Raising a lower bound with T1 and T2 operators, a few at a time: one C=N bond and one lone pair of the anion C=[N-] with its C–N bond stretched to 1.80 Å

The anion CH₂N⁻ (SMILES C=[N-]), with its C–N bond stretched from 1.20 to 1.80 Å. It lies in the yz plane. We keep 6 electrons in 5 localized RHF/def2-SVP orbitals, and freeze the other 10. Filled in the mean field: 1 = σ(C–N), 2 = πx(C–N), 3 = py(N). Empty: 4 = πx*(C–N), 5 = σ*(C–N).

Let a_p and b_p remove an up and a down electron from orbital p, and E_pq = a_p†a_q + b_p†b_q. Then H = Σ h_pq E_pq + ½ Σ (pq|rs) (E_pq E_rs − δ_qr E_ps) is defined by these rounded integrals, with h_pq = h_qp and (pq|rs) = (qp|rs) = (rs|pq). Any others are set to zero. That can drop small repulsion integrals, apart from their mean field, which we add to h. With that and the rounding, this H is only a model of the active space. Energies are in millihartree.
h11 = −2645, h22 = −1955, h33 = −2363, h44 = −2220, h55 = −2215, h15 = 221, h24 = 278
(11|11) = 595, (11|22) = 429, (11|33) = 464, (11|44) = 469, (11|55) = 576, (22|22) = 410, (22|33) = 348, (22|44) = 406, (22|55) = 428, (33|33) = 652, (33|44) = 521, (33|55) = 508, (44|44) = 545, (44|55) = 511, (55|55) = 607
(12|12) = 41, (13|13) = 26, (14|14) = 20, (15|15) = 171, (23|23) = 10, (24|24) = 138, (25|25) = 22, (34|34) = 25, (35|35) = 25, (45|45) = 31
(11|15) = −3, (11|24) = −17, (22|15) = 35, (22|24) = 36, (33|15) = −148, (33|24) = −146, (44|15) = −80, (44|24) = −92, (55|15) = −39, (55|24) = −39
(12|14) = 3, (12|25) = 13, (12|45) = 29, (13|35) = −22, (14|25) = 19, (14|45) = −8, (15|24) = 121, (23|34) = −15

E₀ is the lowest energy of this finite-basis H for 6 electrons with total spin 0. ⟨H⟩ is linear in the moments γ_pq = ⟨E_pq⟩ and Γ(pq|rs) = ⟨E_pq E_rs⟩ − δ_qr γ_ps, the spin-free one- and two-electron reduced density matrices (RDMs). As H is real, we can take the state to be real, with γ_pq = γ_qp and Γ(pq|rs) = Γ(rs|pq) = Γ(qp|sr). Minimizing ⟨H⟩ over all values of the moments that meet a chosen set of necessary conditions is a semidefinite program, and gives a lower bound (the variational 2-RDM method, or bootstrap).

Our operators are the excitations E_pq, the triplet excitations M_pq = √6 b_p†a_q, the singlet pairs S_pq = b_q a_p + b_p a_q, the triplet pairs T_pq = √6 a_q a_p, the hole pairs S† and T†, and c_p = √2 a_p and c†. The square roots only clear fractions. Averaging a state over all directions of its spin leaves γ and Γ unchanged, so we always do so, for trial states too. Then γ and Γ determine the averages of our operators' products, through ⟨a_p†a_q⟩ = γ_pq/2, ⟨a_p†b_r†b_s a_q⟩ = [2Γ(pq|rs) + Γ(ps|rq)]/6 and ⟨a_p†a_r†a_s a_q⟩ = [Γ(pq|rs) − Γ(ps|rq)]/6, and the same with a and b exchanged.

The N-representability conditions that we impose are:
- Sum rules, two for the number of electrons and one for the total spin: Σ γ_pp = 6, Σ_r Γ(pq|rr) = 5γ_pq and Σ_r Γ(pr|rq) = −γ_pq.
- The square O†O has ⟨O†O⟩ ≥ 0 for every real combination O of the operators in a chosen basis, so that their moment matrix ⟨A†B⟩ is positive semidefinite. It has a block for each type of operator, and the constant 1 counts as type E. Complete blocks give the P (S, T), Q (S†, T†) and G (E, M) conditions.

For a cubic operator O, the three-body terms cancel in the anticommutator {O†, O} = O†O + OO†, which we take as its square. So ⟨{O†, O}⟩ ≥ 0 is one more condition on the same moments (Erdahl). Cubic operators in the basis get blocks of their own, with entries ⟨{A†, B}⟩. The blocks Ec and Ma hold the products E_pq c_r (spin 1/2) and M_pq a_r (spin 3/2), and if complete they give the T2 condition. Sc and Ta hold S_pq c_r (spin 1/2) and T_pq a_r (spin 3/2), and give T1. Not all are independent, as S_pq c_r + S_qr c_p + S_rp c_q = 0. As in the T2′ condition, block Ec can also take linear operators L′ and L″, through ⟨(O + L′)†(O + L′) + (O + L″)(O + L″)†⟩ ≥ 0. We still write this as ⟨{O†, O}⟩, counting L′ and L″ among O's terms and marking them, as in c1′ and c1″.

This H is small enough to diagonalize, so we do that first. To make a trial state, we take the main kets of the exact lowest state, and optimize and round their amplitudes. This trial state, which we don't normalize, gives an upper bound. In its kets, pq creates the singlet pair a_p†b_q† + a_q†b_p†, and pp creates a_p†b_p†.
ψ = 500|11 22 33⟩ − 142|11 33 44⟩ − 66|11 24 33⟩ − 60|22 33 55⟩ − 37|11 22 44⟩ − 28|15 24 33⟩ + 26|12 33 45⟩ + 25|33 44 55⟩ − 18|15 33 44⟩ − 17|11 22 55⟩ + 15|15 22 33⟩ − 12|11 33 55⟩ + 7|11 44 55⟩ − 7|22 33 44⟩ + 6|11 24 55⟩ + 5|15 22 44⟩ + 5|22 44 55⟩
Its energy is U ≈ −7561.973, and its correlation energy, counted from its first ket, is 103. The orbitals hold 1.94, 1.79, 1.99, 0.22 and 0.07 electrons, each rounded separately. By the gap we mean U minus the lower bound, and by a gain or loss a rise or fall of the lower bound. We also use E₀ to judge our progress and decide when to stop.

We start with every linear and quadratic operator in the basis. The bound is then −7568.87.

At each step we look for single operators or small groups that would rule out the current minimizer, and shortlist them, mainly by cheap estimates that use ψ. We try each candidate by solving again, and keep the one that raises the bound most per operator. Those that we show or work through are picked afterwards: the winner, and a sample that favours large gains and violations. Choices are made before rounding, and ties or very near ties are broken arbitrarily. Gains, losses and computed bounds follow from the rounded gaps, so a very small gain or loss shows as zero. Moments, matrix entries, weights and other diagnostics are each rounded from unrounded values, so they can disagree in the last digits, or show as zero when small. Numbers are computed in floating point unless they are called proved. Proved bounds are rounded outwards, and the windows between them come from the printed numbers, as do percentages. By the minimizer we mean the optimal moments, taken near their analytic centre if they aren't unique.

The dual solution is a certificate: it writes ⟨H⟩ as the bound plus nonnegative terms, such as weighted squares. A term's slack is its value in ψ, so the slacks add up to the gap and show where the bound, or ψ, falls short. In a tight certificate, an operator's square can therefore have a large weight only if the operator nearly annihilates ψ. A certificate's split into squares isn't unique, so squares that we quote in different places can come from different splits. If a square averages to −v at the minimizer, forcing it up to zero should raise the bound by about kv²/2, where k is its stiffness. A new operator often gains more than that, since it allows other squares too. One extra solve gives the stiffness of every square: 1/k = gᵀ(∇²Φ)⁻¹g, where g is the gradient of that average with respect to the independent moments, and Φ = −μ Σ log det is the interior-point solver's barrier, summed over the blocks and scalar inequalities, at the central path's point with μ = gap/200.

Step 1. The gap is 6.90. We try 22 candidates, and show 10.
Terms with most slack, taking at most one from each block: the square of E15 + 0.68 E24 + 0.59 E22 − 2 + … with weight 211 has 2.9; the square of T15† + 0.32 T24† with weight 76 has 0.8.
(a) The minimizer has Γ(11|22) = 3.46 (3.50 in ψ) and Γ(25|52) = −0.081 (−0.058 in ψ; coefficient 22 in ⟨H⟩). For A = S25c1,
⟨{A†, A}⟩ = 4 − 2γ11 − 2γ22 − 2γ55 + Γ(11|22) + Γ(11|55) + 2Γ(22|55) + 2Γ(25|52) = −0.025
So O = A has ⟨{O†, O}⟩ = −0.025, against 0.0084 in ψ.
Adding S25c1 would give the enlarged matrix the lowest eigenvalue −0.025, whose eigenvector's square has stiffness 780, which suggests a gain of 0.24. It gains 0.18.
(b) The minimizer has Γ(14|41) = −0.240 (−0.208 in ψ; coefficient 20 in ⟨H⟩) and Γ(44|55) = 0.09 (0.04 in ψ). For A = E41c5,
⟨{A†, A}⟩ = 2γ44 + Γ(11|55) + 2Γ(14|41) − Γ(44|55) = −0.026
So O = A has ⟨{O†, O}⟩ = −0.026, against 0.011 in ψ.
Adding E41c5 would give eigenvalue −0.026 and stiffness 1200, so we expect 0.41. It gains 0.39.
(c) The minimizer has Γ(44|55) = 0.09 (0.04 in ψ) and Γ(55|55) = 0.044 (0.033 in ψ). For A = M51a5, B = M41a4 and C = M41a2,
⟨{A†, A}⟩ = 3γ55 − Γ(11|55) − 2Γ(15|51) − 3Γ(55|55) = 0.034
⟨{A†, B}⟩ = −Γ(44|55) − 2Γ(45|54) = −0.109, ⟨{B†, B}⟩ = 3γ44 − Γ(11|44) − 2Γ(14|41) − 3Γ(44|44) = 0.27
⟨{A†, C}⟩ = −Γ(24|55) − 2Γ(25|54) = 0.02, ⟨{B†, C}⟩ = Γ(11|24) − Γ(12|41) − 3Γ(24|44) = −0.72, ⟨{C†, C}⟩ = 3γ44 + Γ(11|22) − 2Γ(11|44) − Γ(12|21) − Γ(14|41) − 2Γ(22|44) − Γ(24|42) = 5.03
So O = A + 0.5B + 0.07C has ⟨{O†, O}⟩ = −0.030, against 0.0002 in ψ.
Adding M41a2, M41a4 and M51a5 would give eigenvalue −0.024 and stiffness 4900, so we expect 1.4. They gain 0.84, though none of them helps alone.
Gains from other candidates: E25c1 → 0.29; M21a2, M41a2 and M51a5 → 0.43; M22a4, M51a4 and M54a5 → 0.41; M32a3 and M33a4 → 0.47; M41a5 → 0.24; S12c5 and S15c2 → 0.18; S33c1 and S55c1 → 0.28.
We keep E41c5, which takes two electrons from σ(C–N) and σ*(C–N) and puts one into πx*(C–N).

Step 2. The gap is 6.51. We try 39 candidates, and show 7.
Gains from some candidates: E25c1 → 0.20; E41c1 → 0.05; M32a3 and M33a4 → 0.38; M41a2, M41a4 and M51a5 → 0.48; M41a5 → 0.03; S25c1 → 0.02; S33c1 and S55c1 → 0.10.
A larger group can help where its members can't. So when progress is slow, we may also add many of a block's operators at once, and repeatedly drop those that the certificate needs least. Of the groups along the way that are small enough for one step (never over 14) and keep over 15% of the gain that the pruning starts with, we take the one that gains most per operator. Blocks that are hardly violated or lack fewer than four operators are left out. A dash means that the operators added gain too little to be worth pruning, or that pruning left no such group. In block Ec the pruning starts from only 64 of the missing operators.
block | lowest eigenvalue if complete | missing operators | gain from all | group left by pruning | its gain | per operator
Ec | −0.052 | 134 | 5.71 | E11c1, E11c5, E21c4, E22c1, E22c5, E24c1, E25c2, E33c1, E33c5, E35c3, E42c1, E44c5, E45c4, E51c1 | 1.18 | 0.084
Ma | −0.055 | 50 | 3.50 | M11a4, M12a5, M14a5, M21a2, M21a5, M22a4, M41a2, M42a4, M51a2, M51a5, M52a5 | 1.79 | 0.16
Sc | −0.067 | 50 | 2.81 | S11c5, S22c1, S22c5, S24c1, S24c5, S25c4, S33c1, S33c5, S44c1, S44c5, S55c1 | 1.90 | 0.17
We keep E25c1, which takes two electrons from σ(C–N) and σ*(C–N) and puts one into πx(C–N).

Step 3. The gap is 6.31. We try 63 candidates, and show 9.
(a) The minimizer has Γ(23|32) = −1.74 (−1.78 in ψ; coefficient 10 in ⟨H⟩) and Γ(12|21) = −1.692 (−1.724 in ψ; coefficient 41 in ⟨H⟩). For A = M11a2, B = M32a3, C = M41a5 and D = M42a4,
⟨{A†, A}⟩ = 3γ11 − 3Γ(11|11) − Γ(11|22) − 2Γ(12|21) = 0.032
⟨{A†, B}⟩ = Γ(11|33) + 2Γ(13|31) = −0.013, ⟨{B†, B}⟩ = 3γ33 − Γ(22|33) − 2Γ(23|32) − 3Γ(33|33) = −0.013
⟨{A†, C}⟩ = −Γ(12|54) − 2Γ(14|52) = 0.031, ⟨{B†, C}⟩ = 0, ⟨{C†, C}⟩ = 3γ44 − 2Γ(11|44) + Γ(11|55) − Γ(14|41) − Γ(15|51) − 2Γ(44|55) − Γ(45|54) = −0.002
⟨{A†, D}⟩ = Γ(11|44) + 2Γ(14|41) = −0.039, ⟨{B†, D}⟩ = −Γ(33|44) − 2Γ(34|43) = −0.008, ⟨{C†, D}⟩ = Γ(12|54) − Γ(14|52) = −0.010, ⟨{D†, D}⟩ = 3γ44 − Γ(22|44) − 2Γ(24|42) − 3Γ(44|44) = 0.05
So O = A + B − 0.9C + 0.5D has ⟨{O†, O}⟩ = −0.090, against 0.020 in ψ.
Adding M11a2, M32a3, M41a5 and M42a4 would give eigenvalue −0.030 and stiffness 1000, so we expect 0.45. They gain 0.72.
(b) The minimizer has Γ(14|41) = −0.231 (−0.208 in ψ; coefficient 20 in ⟨H⟩) and Γ(44|55) = 0.072 (0.044 in ψ). For A = E41c5 and B = E45c5,
⟨{A†, A}⟩ = 2γ44 + Γ(11|55) + 2Γ(14|41) − Γ(44|55) = 0
⟨{A†, B}⟩ = Γ(14|45) + Γ(15|55) = −0.025, ⟨{B†, B}⟩ = γ44 − Γ(44|55) + Γ(55|55) = 0.21
So O = A + 0.1B has ⟨{O†, O}⟩ = −0.0029, against 0.0084 in ψ.
Adding E45c5 would give eigenvalue −0.0031 and stiffness 11000, so we expect 0.05. It gains 0.06.
(c) The minimizer has Γ(14|41) = −0.231 (−0.208 in ψ; coefficient 20 in ⟨H⟩) and Γ(44|55) = 0.072 (0.044 in ψ). For A = E41c5 and B = E21c5,
⟨{A†, A}⟩ = 2γ44 + Γ(11|55) + 2Γ(14|41) − Γ(44|55) = 0
⟨{A†, B}⟩ = 2γ24 + 2Γ(12|41) − Γ(24|55) = 0.017, ⟨{B†, B}⟩ = 2γ22 + Γ(11|55) + 2Γ(12|21) − Γ(22|55) = 0.12
So O = A − 0.1B has ⟨{O†, O}⟩ = −0.0022, against 0.0083 in ψ.
Adding E21c5 would give eigenvalue −0.0028 and stiffness 6500, so we expect 0.03. It gains 0.04.
Gains from other candidates: M11a5 and M21a4 → 0.06; M21a2, M31a3, M41a2 and M51a5 → 0.38; M22a4 and M33a4 → 0.08; M32a3 → 0.07; M32a3 and M33a4 → 0.33; M41a2, M41a4 and M51a5 → 0.29.
We keep M11a2, M32a3, M41a5 and M42a4. The new certificate has M11a2 in the square of M11a2 + 0.96 M42a4 − 0.92 M41a5 + 0.71 M32a3, with weight 14, and its cross terms with M11a2 supply 25 of the coefficient 58 of Γ(12|54) in ⟨H⟩.

Step 4. The gap is 5.59. We try 40 candidates, and show 10.
(a) The minimizer has γ55 = 0.080 (0.066 in ψ). For A = S55c1 and B = S33c1,
⟨{A†, A}⟩ = 8 − 4γ11 − 8γ55 + 4Γ(11|55) + 4Γ(55|55) = 0.020
⟨{A†, B}⟩ = 4Γ(35|35) = −0.51, ⟨{B†, B}⟩ = 8 − 4γ11 − 8γ33 + 4Γ(11|33) + 4Γ(33|33) = 7.65
So O = A + 0.07B has ⟨{O†, O}⟩ = −0.014, against 0.015 in ψ.
Adding S33c1 and S55c1 would give eigenvalue −0.014 and stiffness 330, so we expect 0.03. They gain 0.03, though neither helps alone.
(b) The minimizer has Γ(14|41) = −0.229 (−0.208 in ψ; coefficient 20 in ⟨H⟩) and Γ(12|21) = −1.698 (−1.724 in ψ; coefficient 41 in ⟨H⟩). For A = M11a2, B = M42a4 and C = M12a5,
⟨{A†, A}⟩ = 3γ11 − 3Γ(11|11) − Γ(11|22) − 2Γ(12|21) = 0.0477
⟨{A†, B}⟩ = Γ(11|44) + 2Γ(14|41) = −0.0387, ⟨{B†, B}⟩ = 3γ44 − Γ(22|44) − 2Γ(24|42) − 3Γ(44|44) = 0.034
⟨{A†, C}⟩ = 3Γ(11|15) + Γ(12|25) − Γ(15|22) = 0.122, ⟨{B†, C}⟩ = −2Γ(14|45) − Γ(15|44) = −0.031, ⟨{C†, C}⟩ = 3γ11 − 2Γ(11|22) − 2Γ(11|55) − Γ(12|21) − Γ(15|51) + Γ(22|55) − Γ(25|52) = 0.63
So O = A + 0.9B − 0.1C has ⟨{O†, O}⟩ = −0.0069, against 0.0031 in ψ.
Adding M12a5 would give eigenvalue −0.0066 and stiffness 3000, so we expect 0.07. It gains 0.18.
(c) The minimizer has Γ(14|41) = −0.229 (−0.208 in ψ; coefficient 20 in ⟨H⟩) and Γ(44|44) = 0.176 (0.156 in ψ). For A = M42a4, B = M11a2 and C = M22a4,
⟨{A†, A}⟩ = 3γ44 − Γ(22|44) − 2Γ(24|42) − 3Γ(44|44) = 0.034
⟨{A†, B}⟩ = Γ(11|44) + 2Γ(14|41) = −0.0387, ⟨{B†, B}⟩ = 3γ11 − 3Γ(11|11) − Γ(11|22) − 2Γ(12|21) = 0.048
⟨{A†, C}⟩ = 3γ24 − 3Γ(22|24) − 3Γ(24|44) = 0.007, ⟨{B†, C}⟩ = Γ(11|24) + 2Γ(12|41) = 0.018, ⟨{C†, C}⟩ = 3γ22 − 3Γ(22|22) − Γ(22|44) − 2Γ(24|42) = 0.032
So O = A + 0.9B − 0.6C has ⟨{O†, O}⟩ = −0.013, against 0.0005 in ψ.
Adding M22a4 would give eigenvalue −0.0075 and stiffness 1400, so we expect 0.04. It gains 0.13.
Gains from other candidates: E21c1 → 0.10; E21c5 → 0.03; E25c5 → 0.05; E41c1 → 0.00; E54c5 → 0.02; M33a4 → 0.10; M51a4 → 0.10.
We keep M12a5, which takes two electrons from πx(C–N) and σ*(C–N) and puts one into σ(C–N). The new certificate has M12a5 in the square of M11a2 − 0.87 M41a5 + 0.71 M42a4 − 0.14 M12a5 + …, with weight 17.

Step 5. The gap is 5.41. We try 39 candidates, and show 9.
Slack in each block or other part of the certificate, leaving out any that rounds to zero: E 3.6, S 0.2, S† 0.9, T† 0.3, Ec 0.2, Ma 0.2.
The minimizer has Γ(15|42) = 0.119 (0.099 in ψ; coefficient 242 in ⟨H⟩) and Γ(12|21) = −1.702 (−1.724 in ψ; coefficient 41 in ⟨H⟩). For A = M21a2, B = M41a4, C = M42a5 and D = M41a2,
⟨{A†, A}⟩ = 3γ22 − Γ(11|22) − 2Γ(12|21) − 3Γ(22|22) = 0.121
⟨{A†, B}⟩ = −Γ(22|44) − 2Γ(24|42) = −0.152, ⟨{B†, B}⟩ = 3γ44 − Γ(11|44) − 2Γ(14|41) − 3Γ(44|44) = 0.22
⟨{A†, C}⟩ = Γ(12|45) + 2Γ(15|42) = 0.119, ⟨{B†, C}⟩ = Γ(12|45) − Γ(15|42) = −0.236, ⟨{C†, C}⟩ = 3γ44 − 2Γ(22|44) + Γ(22|55) − Γ(24|42) − Γ(25|52) − 2Γ(44|55) − Γ(45|54) = 0.55
⟨{A†, D}⟩ = 3γ24 − 2Γ(11|24) − Γ(12|41) − 3Γ(22|24) = 0.744, ⟨{B†, D}⟩ = Γ(11|24) − Γ(12|41) − 3Γ(24|44) = −0.75, ⟨{C†, D}⟩ = Γ(12|25) + Γ(14|45) − Γ(15|22) + 2Γ(15|44) = −0.11, ⟨{D†, D}⟩ = 3γ44 + Γ(11|22) − 2Γ(11|44) − Γ(12|21) − Γ(14|41) − 2Γ(22|44) − Γ(24|42) = 5.05
So O = A − 0.6B − 0.5C − 0.24D has ⟨{O†, O}⟩ = −0.049, against 0.022 in ψ.
Adding M21a2, M41a2, M41a4 and M42a5 would give eigenvalue −0.029 and stiffness 1400, so we expect 0.59. They gain 0.68.
Other candidates:
add | lowest eigenvector of the enlarged matrix | eigenvalue −v | eigenvector's square in ψ | k | kv²/2 | gain
E21c1 | E25c1 − 0.1 E21c1 + 0.09 E41c5 | −0.0029 | 0.0045 | 15000 | 0.06 | 0.07
E25c5 | E25c1 + 0.03 E25c5 + 0.03 E41c5 | −0.0018 | 0.0061 | 19000 | 0.03 | 0.04
E41c1 | 0.9 E25c1 + 0.4 E41c5 − 0.025 E41c1 | −0.00079 | 0.0080 | 13000 | <0.01 | 0.01
E52c1 | E25c1 + 0.1 E41c5 + 0.02 E52c1 | −0.0014 | 0.0056 | 13000 | 0.01 | 0.03
M11a4, M51a2 | 0.6 M11a2 − 0.5 M11a4 − 0.4 M41a5 − 0.4 M32a3 + … | −0.0087 | 0.0039 | 2600 | 0.10 | 0.30
M14a5 | 0.7 M41a5 + 0.6 M32a3 − 0.4 M11a2 + 0.016 M14a5 + … | −0.00077 | 0.0048 | 6600 | <0.01 | 0.01
M33a4 | 0.7 M33a4 − 0.6 M32a3 + 0.3 M42a4 + 0.3 M11a2 + … | −0.0068 | 0.00035 | 1800 | 0.04 | 0.10
M54a5 | 0.5 M41a5 + 0.5 M32a3 + 0.5 M54a5 − 0.4 M11a2 + … | −0.0040 | 0.0048 | 1900 | 0.02 | 0.04
We keep M21a2, M41a2, M41a4 and M42a5. To see why M21a2 and M41a2 go together, note that M21a2|11 24 33⟩ = −M41a2|11 22 33⟩. These kets have amplitudes −66 and 500 in ψ, so they cancel in M21a2 − 0.13 M41a2. Its square averages to 0.028 in ψ, against 0.12 for M21a2 alone. The new certificate has M41a2 in the square of M21a2 − 0.46 M41a4 − 0.43 M42a5 − 0.22 M41a2, with weight 23, and its cross terms with M41a2 supply 30 of the coefficient 72 of Γ(22|24) in ⟨H⟩.

Step 6. The gap is 4.73. We try 62 candidates, and show 5.
Terms with most slack: the square of E15 + 0.48 E22 + 0.47 E24 − 1.73 + … with weight 275 has 2.2.
Gains from some candidates: E12c3, E31c2, E52c3 and E54c3 → 0.09; M11a4, M21a5, M51a2, M52a5 and M54a5 → 0.50; M24a5 → 0.08; M44a5 → 0.10; S24c5, S33c1, S44c1, S44c5 and S55c1 → 0.19.
We again add many operators at once and prune them. In block Ec the pruning starts from only 64 of the missing operators.
block | lowest eigenvalue if complete | missing operators | gain from all | group left by pruning | its gain | per operator
Ec | −0.032 | 133 | 3.93 | – | – | –
Ma | −0.027 | 41 | 1.72 | M11a4, M21a5, M51a2, M51a5 | 0.59 | 0.15
Sc | −0.036 | 50 | 1.29 | S11c5, S12c4, S22c1, S22c5, S24c5, S25c4, S33c1, S33c5, S44c1, S44c5, S55c1 | 1.06 | 0.10
We keep M11a4, M21a5, M51a2 and M51a5.

Step 7. The gap is 4.14. We try 23 candidates, and show 10.
add | eigenvector | −v | in ψ | k | kv²/2 | gain
E21c5 | 0.9 E41c5 + 0.4 E25c1 − 0.2 E21c5 | −0.0036 | 0.0063 | 3200 | 0.02 | 0.01
M11a5 | 0.6 M41a4 − 0.5 M11a5 + 0.4 M42a5 − 0.4 M51a5 + … | −0.0045 | 0.020 | 570 | 0.01 | 0.01
M21a4 | 0.8 M21a2 − 0.4 M42a5 − 0.3 M41a4 − 0.08 M21a4 + … | −0.00053 | 0.012 | 5600 | <0.01 | 0.00
M22a4 | 0.6 M22a4 − 0.6 M42a4 − 0.5 M11a2 − 0.1 M41a5 + … | −0.0058 | 0.00035 | 3700 | 0.06 | 0.11
M22a5 | 0.6 M51a5 − 0.5 M42a5 − 0.4 M41a4 + 0.3 M22a5 + … | −0.0076 | 0.0088 | 1600 | 0.05 | 0.05
M24a5 | 0.7 M51a5 − 0.6 M42a5 − 0.4 M41a4 + 0.09 M24a5 + … | −0.0093 | 0.0043 | 2200 | 0.10 | 0.08
M33a4 | 0.7 M11a2 + 0.5 M42a4 + 0.5 M33a4 − 0.1 M21a5 + … | −0.0023 | 0.00082 | 8000 | 0.02 | 0.07
M44a5 | 0.6 M51a5 − 0.5 M44a5 − 0.5 M42a5 − 0.4 M41a4 + … | −0.023 | 0.0021 | 410 | 0.11 | 0.17
M51a4 | 0.5 M32a3 − 0.5 M11a2 + 0.5 M11a4 − 0.1 M51a4 + … | −0.0031 | 0.00074 | 29000 | 0.14 | 0.18
S33c1, S55c1 | S55c1 + 0.06 S33c1 | −0.018 | 0.011 | 890 | 0.14 | 0.14
We keep M51a4, which takes two electrons from σ(C–N) and πx*(C–N) and puts one into σ*(C–N). The new certificate has M51a4 in the square of M32a3 + M11a4 + 0.91 M42a4 − 0.82 M11a2 − 0.21 M51a4 + …, with weight 26, and its cross terms with M51a4 supply 11 of the coefficient 58 of Γ(12|45) in ⟨H⟩.

Step 8. The gap is 3.96. We try 21 candidates, and show 7.
Gains from some candidates: E21c5 → 0.01; M11a5 → 0.01; M21a4 → 0.02; M44a5 → 0.11; M54a5 → 0.05; S33c1 and S55c1 → 0.13; S33c5 and S55c1 → 0.00.
We again add many operators at once and prune them. In block Ec the pruning starts from only 64 of the missing operators.
block | lowest eigenvalue if complete | missing operators | gain from all | group left by pruning | its gain | per operator
Ec | −0.027 | 133 | 3.16 | E11c5, E15c5, E24c1, E24c5, E33c5, E41c2, E42c1, E42c5, E44c5, E45c2, E51c1, E53c3, c1″ | 0.88 | 0.068
Ma | −0.027 | 36 | 0.95 | M11a5, M21a4, M22a4 | 0.34 | 0.11
Sc | −0.034 | 50 | 0.81 | S33c1, S55c1 | 0.13 | 0.065
We keep M11a5, M21a4 and M22a4.

Step 9. The gap is 3.62. We try 25 candidates, and show 9.
(a) The minimizer has γ55 = 0.077 (0.066 in ψ). For A = S55c1, B = S45c2 and C = S33c1,
⟨{A†, A}⟩ = 8 − 4γ11 − 8γ55 + 4Γ(11|55) + 4Γ(55|55) = 0.009
⟨{A†, B}⟩ = 2Γ(12|54) = −0.023, ⟨{B†, B}⟩ = 4 − 2γ22 − 2γ44 − 2γ55 + Γ(22|44) + Γ(22|55) + 2Γ(44|55) + 2Γ(45|54) = 0.13
⟨{A†, C}⟩ = 4Γ(35|35) = −0.44, ⟨{B†, C}⟩ = 0, ⟨{C†, C}⟩ = 8 − 4γ11 − 8γ33 + 4Γ(11|33) + 4Γ(33|33) = 7.67
So O = A + 0.2B + 0.06C has ⟨{O†, O}⟩ = −0.020, against 0.0071 in ψ.
Adding S33c1, S45c2 and S55c1 would give eigenvalue −0.019 and stiffness 1400, so we expect 0.25. They gain 0.21, though none of them helps alone.
(b) The minimizer has Γ(12|21) = −1.709 (−1.724 in ψ; coefficient 41 in ⟨H⟩) and Γ(11|15) = 0.1067 (0.1036 in ψ; coefficient −6 in ⟨H⟩). For A = M11a5, B = M51a5, C = M22a5 and D = M42a5,
⟨{A†, A}⟩ = 3γ11 − 3Γ(11|11) − Γ(11|55) − 2Γ(15|51) = 0.0272
⟨{A†, B}⟩ = 3γ15 − 3Γ(11|15) − 3Γ(15|55) = −0.0018, ⟨{B†, B}⟩ = 3γ55 − Γ(11|55) − 2Γ(15|51) − 3Γ(55|55) = 0.0285
⟨{A†, C}⟩ = −Γ(11|22) − 2Γ(12|21) = −0.0602, ⟨{B†, C}⟩ = −2Γ(12|25) − Γ(15|22) = 0.0378, ⟨{C†, C}⟩ = 3γ22 − 3Γ(22|22) − Γ(22|55) − 2Γ(25|52) = 0.2260
⟨{A†, D}⟩ = −Γ(11|24) − 2Γ(12|41) = −0.0146, ⟨{B†, D}⟩ = −2Γ(12|45) − Γ(15|42) = 0.1072, ⟨{C†, D}⟩ = 3γ24 − 3Γ(22|24) − 2Γ(24|55) − Γ(25|54) = 0.2379, ⟨{D†, D}⟩ = 3γ44 − 2Γ(22|44) + Γ(22|55) − Γ(24|42) − Γ(25|52) − 2Γ(44|55) − Γ(45|54) = 0.507
So O = A + 0.8B + 0.5C − 0.39D has ⟨{O†, O}⟩ = −0.0021, against 0.0017 in ψ.
Adding M22a5 would give eigenvalue −0.0053 and stiffness 4100, so we expect 0.06. It gains 0.09.
Gains from other candidates: M13a4, M31a4 and M52a3 → 0.00; M14a5 → 0.03; M31a5 and M51a3 → 0.02; M54a5 → 0.01; S22c1, S33c1 and S55c1 → 0.18; S22c3, S23c4 and S44c3 → 0.02; S33c1 and S55c1 → 0.13.
We keep M22a5, which takes two electrons from πx(C–N) and σ*(C–N) and puts one into πx(C–N).

Step 10. The gap is 3.53. We try 22 candidates, and show 7.
Terms with most slack: the square of E15 + 0.5 E24 + 0.46 E22 − 1.72 + … with weight 261 has 2.3.
add | eigenvector | −v | in ψ | k | kv²/2 | gain
M14a5 | 0.7 M21a5 − 0.5 M11a4 − 0.4 M41a5 + 0.03 M14a5 + … | −0.00094 | 0.0018 | 10000 | <0.01 | 0.03
M24a5 | 0.9 M11a5 + 0.4 M22a5 − 0.2 M51a5 − 0.08 M24a5 + … | −0.0010 | 0.00089 | 12000 | 0.01 | 0.02
M33a4 | 0.7 M33a4 − 0.5 M32a3 + 0.4 M42a4 − 0.3 M22a4 + … | −0.00093 | 0.00022 | 1100 | <0.01 | 0.01
S22c1, S33c1, S55c1 | S55c1 + 0.06 S33c1 + 0.022 S22c1 | −0.018 | 0.0063 | 1500 | 0.24 | 0.24
S22c3, S23c4, S44c3 | 0.9 S44c3 + 0.4 S23c4 + 0.2 S22c3 | −0.0087 | 0.0090 | 470 | 0.02 | 0.04
S22c3, S24c3, S44c3 | 0.9 S44c3 − 0.3 S24c3 + 0.2 S22c3 | −0.011 | 0.0079 | 250 | 0.02 | 0.03
S33c1, S55c1 | S55c1 + 0.06 S33c1 | −0.015 | 0.010 | 1200 | 0.14 | 0.16
We keep S22c1, S33c1 and S55c1. Note that S55c1|11 22 55⟩ = S33c1|11 22 33⟩. These kets have amplitudes −17 and 500 in ψ, so they cancel in S55c1 + 0.034 S33c1. Its square averages to 0.0062 in ψ, against 0.016 for S55c1 alone. The new certificate has S33c1 in the square of S55c1 + 0.05 S33c1 + …, with weight 21, and its cross terms with S33c1 supply 8.4 of the coefficient 25 of Γ(35|35) in ⟨H⟩.

Step 11. The gap is 3.29. We try 33 candidates, and show 9.
add | eigenvector | −v | in ψ | k | kv²/2 | gain
M12a4 | 0.9 M12a4 − 0.3 M22a5 + 0.2 M42a5 + 0.1 M41a4 + … | −0.0032 | 0.0010 | 1000 | 0.01 | 0.02
M12a4, M24a5 | 0.8 M12a4 − 0.5 M22a5 − 0.3 M11a5 + 0.1 M51a5 + … | −0.0061 | 0.0019 | 1200 | 0.02 | 0.13
M12a4, M24a5, M44a5 | 0.7 M12a4 + 0.5 M44a5 − 0.3 M11a5 − 0.3 M22a5 + … | −0.0088 | 0.0027 | 1000 | 0.04 | 0.13
M24a5 | 0.8 M11a5 + 0.5 M22a5 − 0.3 M51a5 − 0.07 M24a5 + … | −0.0015 | 0.00078 | 23000 | 0.03 | 0.08
S22c5, S24c5 | 0.9 S55c1 − 0.3 S24c5 − 0.1 S22c5 + 0.05 S33c1 + … | −0.0051 | 0.0046 | 3700 | 0.05 | 0.08
S24c5, S44c1, S44c5 | 0.8 S55c1 − 0.6 S24c5 + 0.2 S44c1 + 0.08 S44c5 + … | −0.012 | 0.0034 | 1900 | 0.14 | 0.20
S25c4 | S55c1 + 0.09 S25c4 + 0.05 S33c1 + … | −0.00027 | 0.0038 | 21000 | <0.01 | 0.01
S44c1, S44c5, S45c2 | 0.8 S55c1 + 0.6 S45c2 + 0.2 S44c1 + 0.06 S33c1 + … | −0.0095 | 0.0025 | 2700 | 0.12 | 0.22
S45c2 | S55c1 + 0.2 S45c2 + 0.05 S33c1 + … | −0.0027 | 0.0036 | 11000 | 0.04 | 0.06
We keep M24a5, which takes two electrons from πx*(C–N) and σ*(C–N) and puts one into πx(C–N). Note that (M22a5)†|11 24 33⟩ = −(M24a5)†|11 22 33⟩. These kets have amplitudes −66 and 500 in ψ, so they cancel in the adjoint of M22a5 − 0.13 M24a5. Its square averages to 0.11 in ψ, against 0.21 for M22a5 alone. The new certificate has M24a5 in the square of M11a5 + 0.76 M22a5 − 0.52 M41a4 − 0.08 M24a5 + …, with weight 37, and its cross terms with M24a5 supply 13 of the coefficient 72 of Γ(22|24) in ⟨H⟩.

Step 12. The gap is 3.21. We try 30 candidates, and show 9.
add | eigenvector | −v | in ψ | k | kv²/2 | gain
M12a4 | 0.8 M12a4 − 0.5 M22a5 − 0.2 M11a5 − 0.1 M21a4 + … | −0.0048 | 0.0020 | 1200 | 0.01 | 0.05
M14a5 | 0.6 M11a4 − 0.6 M21a5 + 0.4 M11a2 − 0.05 M14a5 + … | −0.0029 | 0.0042 | 2000 | 0.01 | 0.02
S22c3, S23c4, S44c3 | 0.8 S44c3 + 0.5 S23c4 + 0.2 S22c3 | −0.0013 | 0.0085 | 470 | <0.01 | 0.00
S22c3, S24c3, S44c3 | 0.9 S44c3 − 0.4 S24c3 + 0.2 S22c3 | −0.0038 | 0.0079 | 270 | <0.01 | 0.01
S22c5, S24c5 | 0.9 S55c1 − 0.3 S24c5 − 0.1 S22c5 + 0.05 S33c1 + … | −0.0056 | 0.0045 | 3500 | 0.05 | 0.09
S24c5, S44c1, S44c5 | 0.8 S55c1 − 0.6 S24c5 + 0.2 S44c1 + 0.08 S44c5 + … | −0.012 | 0.0031 | 2000 | 0.14 | 0.19
S25c4 | S55c1 + 0.1 S25c4 + 0.05 S33c1 + … | −0.00039 | 0.0037 | 21000 | <0.01 | 0.01
S44c1, S44c5, S45c2 | 0.8 S55c1 + 0.6 S45c2 + 0.3 S44c1 + 0.06 S33c1 + … | −0.0094 | 0.0023 | 2700 | 0.12 | 0.20
S45c2 | S55c1 + 0.2 S45c2 + 0.05 S33c1 + … | −0.0028 | 0.0034 | 11000 | 0.04 | 0.06
We keep S44c1, S44c5 and S45c2.

At steps 7 and 9 we also tried adding many operators at once and pruning them, but got no better small group. With 27 operators added, the bound is −7564.98 and the gap is 3.01. We stop here, after trying two more steps and undoing them, because they gain little per operator. The first one's best candidate, S33c5, would gain only 0.04. Adding many operators at once and pruning them gives no better small group.

To judge what completing one block would gain, we can add up kv²/2 over the negative eigenvectors that it would have at the last minimizer:
block | lowest eigenvalue | Σ kv²/2 | gain
Ec | −0.017 | 1.0 | 2.21
Ma | −0.0052 | 0.04 | 0.07
Sc | −0.0066 | 0.01 | 0.08
Ta | 0.0003 | 0 | 0.00
Completing every cubic block would leave a gap of 0.786.

To see which of the first 11 choices still matter, we take each out of the final basis in turn:
operators | gain when added | loss if removed now
E41c5 | 0.39 | 0.00
E25c1 | 0.20 | 0.00
M11a2, M32a3, M41a5, M42a4 | 0.72 | 0.49
M12a5 | 0.18 | 0.11
M21a2, M41a2, M41a4, M42a5 | 0.68 | 1.18
M11a4, M21a5, M51a2, M51a5 | 0.59 | 0.72
M51a4 | 0.18 | 0.18
M11a5, M21a4, M22a4 | 0.34 | 0.41
M22a5 | 0.09 | 0.20
S22c1, S33c1, S55c1 | 0.24 | 0.50
M24a5 | 0.08 | 0.06

The sum-of-squares certificate for the conditions that we chose, rounded to rational numbers and verified in exact arithmetic, proves E₀ ≥ −7564.99. These are some of its main squares:
weight | operator | slack
315 | E15 + 0.42 E22 + 0.4 E24 − 1.52 + … | 2.13
68 | S22† + 0.38 S24† + 0.24 S44† + 0.11 S15† + … | 0.13
45 | M11a5 + 0.66 M22a5 − 0.28 M42a5 − 0.21 M41a4 + … | 0.03
35 | M42a4 + 0.68 M32a3 − 0.52 M22a4 + 0.42 M11a4 + … | 0.02
29 | M51a5 + 0.5 M41a4 − 0.48 M21a2 − 0.31 M22a5 + … | 0.06
28 | S55c1 + 0.51 S45c2 + 0.18 S44c1 + 0.06 S33c1 + … | 0.06
Since S55c1 takes an electron from the nearly empty σ*(C–N), and its adjoint puts an electron into the nearly full σ(C–N), both nearly annihilate ψ, and its square averages to only 0.016 there.

With the trial state, we have proved −7564.99 ≤ E₀ ≤ −7561.97, a window of 3.02, or 2.9% of ψ's correlation energy. Our earlier diagonalization gave E₀ ≈ −7562.01, so the lower bound is off by 2.98 and the upper by 0.04.